Diffusion coefficient of an exclusion process with longer or concerted jumps

Each site of an infinite chain is empty (0) or holds a particle (1). Strings of adjacent sites change at these rates:
0100 ⇌ 0010: 2 both ways
0101 ⇌ 0011: 1 both ways
1100 ⇌ 1010: 1 both ways
1101 ⇌ 1011: 4 both ways
110 ⇌ 011: 2 both ways
In equilibrium the sites are independent, and 0, 1 have probabilities 1/4, 3/4. Particles are conserved, so there is no gap: if nothing else is conserved, hydrodynamics predicts that a wave of small wave number k relaxes at the rate Dk². Bound the Green–Kubo coefficient D.

Bounds are rounded outwards (lower ones down, upper ones up). Percentages come from the printed bounds, and the one after “at least” is rounded down.

The density is 3/4, and the particle number's variance per site is χ = 3/16. By the Varadhan–Spohn formula, Dχ is the infimum of ΣPc(d + δG)². The sum is over the forward moves, of probability P, rate c and particle displacement d, and δG is the change in any weighted count G of local patterns. G = 0 gives Dχ ≤ (3/256)(2) + (9/256) + (9/256) + (27/256)(4) + (9/64)(2)(4) = 105/64, so D ≤ 35/4.

Upper bounds. Let N count a pattern, with * for any site. Scaling one count optimally removes b²/A, where b = ΣPc·d·δG and A = ΣPc·δG². For G = N(1*11) − N(11*1), the flux Pc, in units of 1/131072, splits by (d, δG) as (1, −1): 3780, (1, 0): 54300, (1, 1): 8316, (1, 2): 1188, (2, −2): 81, (2, −1): 3132, (2, 0): 30438, (2, 1): 3132, (2, 2): 81. The distinct gains from a pattern of up to 4 sites that contains no 0, alone or less its mirror image:
G | b | A | D ≤
N(1*11) | 27/1024 | 2835/8192 | 8.740
N(1*11) − N(11*1) | 27/512 | 1485/8192 | 8.669

Lower bounds. Take other reversible rates a, of either sign, on the same moves, such that forward minus backward rates in a window equal h(window less its last site) − h(window less its first). Then ΣPa·δG = 0 for every G, and Cauchy–Schwarz gives Dχ ≥ (ΣPad)²/Σ(Pa²/c).
With each rule padded to 4 sites (an odd extra site goes on the right), take a = −1 for 0100→0010, 2 for 0101→0011, 2 for 1100→1010, 5 for 1101→1011, 6 for 1100→0110, 6 for 1101→0111. Then h = −[*1*] + 3[*11] − 3[1*1] + 9[11*], where brackets test a pattern. So Dχ ≥ (75/32)²/(3561/1024), and D ≥ 8.424.
With each rule padded to 6 sites (an odd extra site goes on the right), take a = 2 for 001000→000100, 1 for 001001→000101, 1 for 101000→100100, 3 for 001010→000110, 3 for 001011→000111, 2 for 101010→100110, 2 for 101011→100111, 3 for 011000→010100, 2 for 011001→010101, 3 for 111000→110100, 2 for 111001→110101, 5 for 011010→010110, 6 for 011011→010111, 6 for 111010→110110, 7 for 111011→110111, 8 for 011000→001100, 8 for 011001→001101, 8 for 011010→001110, 8 for 011011→001111, 8 for 111000→101100, 8 for 111001→101101, 7 for 111010→101110, 7 for 111011→101111, and otherwise 0. Then h = 2[**1**] − [**1*1] + [**11*] + [**111] + [*1**1] − 2[*1*1*] − [*1*11] + 9[*11**] + [*111*] + [1**1*] − [1*1**] + [1*111] − [11*1*] − [11*11] + [111**]. So Dχ ≥ (753/256)²/(44265/8192), and D ≥ 8.539.

Optimizing over all patterns, or all such rates, within a window:
sites | independent choices of a | D ≥ | D ≤ | seconds
2 | – | – | 8.750 | <0.01
3 | – | – | 8.750 | <0.01
4 | 3 | 8.428 | 8.669 | 0.01
5 | – | – | 8.663 | 0.02
6 | 8 | 8.548 | 8.6566 | 0.2
7 | – | – | 8.6556 | 0.3
8 | 27 | 8.630 | 8.6551 | 1
10 | 102 | 8.6475 | – | 2

So 8.6475 ≤ D ≤ 8.6551, a width of 0.088% of the upper bound. The uncorrelated estimate G = 0 is too high by at least 1.0%. With the same rates at other densities (a on 8 sites, G on 7):
density | bound from G = 0 | D ≥ | D ≤
1/4 | 3.750 | 3.647 | 3.661
1/2 | 6.000 | 5.795 | 5.832
9/10 | 10.64 | 10.61 | 10.62
27/28 | 11.51 | 11.50 | 11.51